Sum-rule bounds on the polarizability of BeF₂

BeF₂ is linear, in the order F–Be–F along z. It has F–Be = 1.39 Å. Ĥ is the Coulomb Hamiltonian of 10 electrons (12 more are frozen) in 10 orbitals: 4σg² 1πu⁴ 1πg⁴ of Hartree–Fock (RHF) in aug-cc-pVDZ, and the 5 virtual combinations spanning their coupled response to an electric field along z. Its rounded integrals define a finite-basis problem, not the continuum one. Energies are in Eh, with totals counted from E(RHF) = −213.703 Eh. The Fock levels are 4σg −0.693 (95% on F), 1πu −0.655 (91% on F), 1πg −0.633 (100% on F), v₁ 0.309, v₂ 0.584 and v₃ 0.750. Percentages are uncertified weights of orbitals on sets of like atoms and, below, of vectors in excitations i → a of the RHF determinant (only the largest are listed).

ψ is the lowest of 2584 ¹Ag states (in D₂h). An excited state n, at ω above it, has strength s = |⟨n|Z|ψ⟩|², where Z sums the electrons' coordinates. Bound α_zz = 2Σs/ω in atomic units, from the sums m_k = Σsωᵏ, which are expectation values in ψ, and a sharp floor under ω. Bounds are rounded outwards. Widths are taken from the printed bounds; other table entries, intermediate steps and diagnostics use unrounded values.

Z takes ψ into 2484 excited ¹B₁u states, as 56% 1πg → v₁, 25% 4σg → v₂ and 18% 1πu → v₃. The lowest (97% 1πg → v₁) has ω ≥ Δ = 0.605. Both ψ and Δ come from an untimed diagonalization, and are then verified. The sums are m₀ = 3.72993, m₁ = 3.06909, m₂ = 2.77543 and m₃ = 2.87592. Putting every ω at Δ gives Unsöld's α_zz ≤ 2m₀/Δ = 7.4599/0.605 ≈ 12.4. The mean is a₁ = m₁/m₀ = 0.82283, so by convexity α_zz ≥ 7.4599/0.82283 ≈ 9.06. With the variance b₁² = m₂/m₀ − a₁² ≈ 0.06705, the worst case is a 2×2 matrix with elements a₁, b₁ and a* that has one level at Δ. That needs a* = 0.605 + 0.06705/(0.82283 − 0.605) ≈ 0.9128, so α_zz ≤ 7.4599/(0.82283 − 0.06705/0.9128) ≈ 9.96. From m₃ the true element is a₂ ≈ 1.545, and 7.4599/(0.82283 − 0.06705/1.545) ≈ 9.57 is a lower bound again. In general the sums through m_2k fix k Lanczos steps, and α_zz = 2m₀/(a₁ − b₁²/(a₂ − b₂²/…)). As the derivatives of 1/ω alternate in sign, this is too low when cut off after a_k (Gauss), and too high when closed by the a* that puts a pole at Δ (Radau):
k | a_k | b_k | a* | α_zz ≥ | ≤ | width/middle
1 | 0.8228 | 0.2589 | 0.9128 | 9.06 | 9.96 | 9.5%
2 | 1.545 | 0.8345 | 1.706 | 9.57 | 9.77 | 2.1%
3 | 2.279 | 0.7036 | 1.470 | 9.704 | 9.735 | 0.32%
4 | 3.541 | 1.317 | 1.443 | 9.7152 | 9.7219 | 0.069%
5 | 3.469 | 1.698 | 2.029 | 9.7173 | 9.7193 | 0.021%

The 5 steps take 33 ms. At k = 2, Gauss puts the rounded strengths 3.381 at 0.740 and 0.349 at 1.628, and Radau 1.764 at 0.605, 1.924 at 0.987 and 0.042 at 2.483. The uncertified spectrum's main lines are 2.26 at 0.650 (96% 1πg → v₁), 0.892 at 0.989 (98% 4σg → v₂) and 0.535 at 1.155 (96% 1πu → v₃). Radau's pole at Δ gives 60% of its bound, but that level is dark. The upper side has 25% of the unrounded slack. The oscillator strengths sum to 2m₁ = 6.14, against 10 active electrons.

For comparison, coupled Hartree–Fock with all electrons and all of aug-cc-pVDZ gives α_zz = 12.5 (uncertified). At a frequency ν < 0.605, 2/ω becomes 1/(ω − ν) + 1/(ω + ν). At k = 5, the ν² coefficient of α_zz lies in [18.967, 19.043], and α_zz(ν) in:
ν | k = 1 | k = 2 | k = 5
0.18 | [9.52, 10.73] | [10.15, 10.47] | [10.3784, 10.3839]
0.36 | [11.2, 14.3] | [12.4, 13.6] | [13.157, 13.207]
0.54 | [15.9, 39.1] | [20.0, 34.3] | [25.9, 28.6]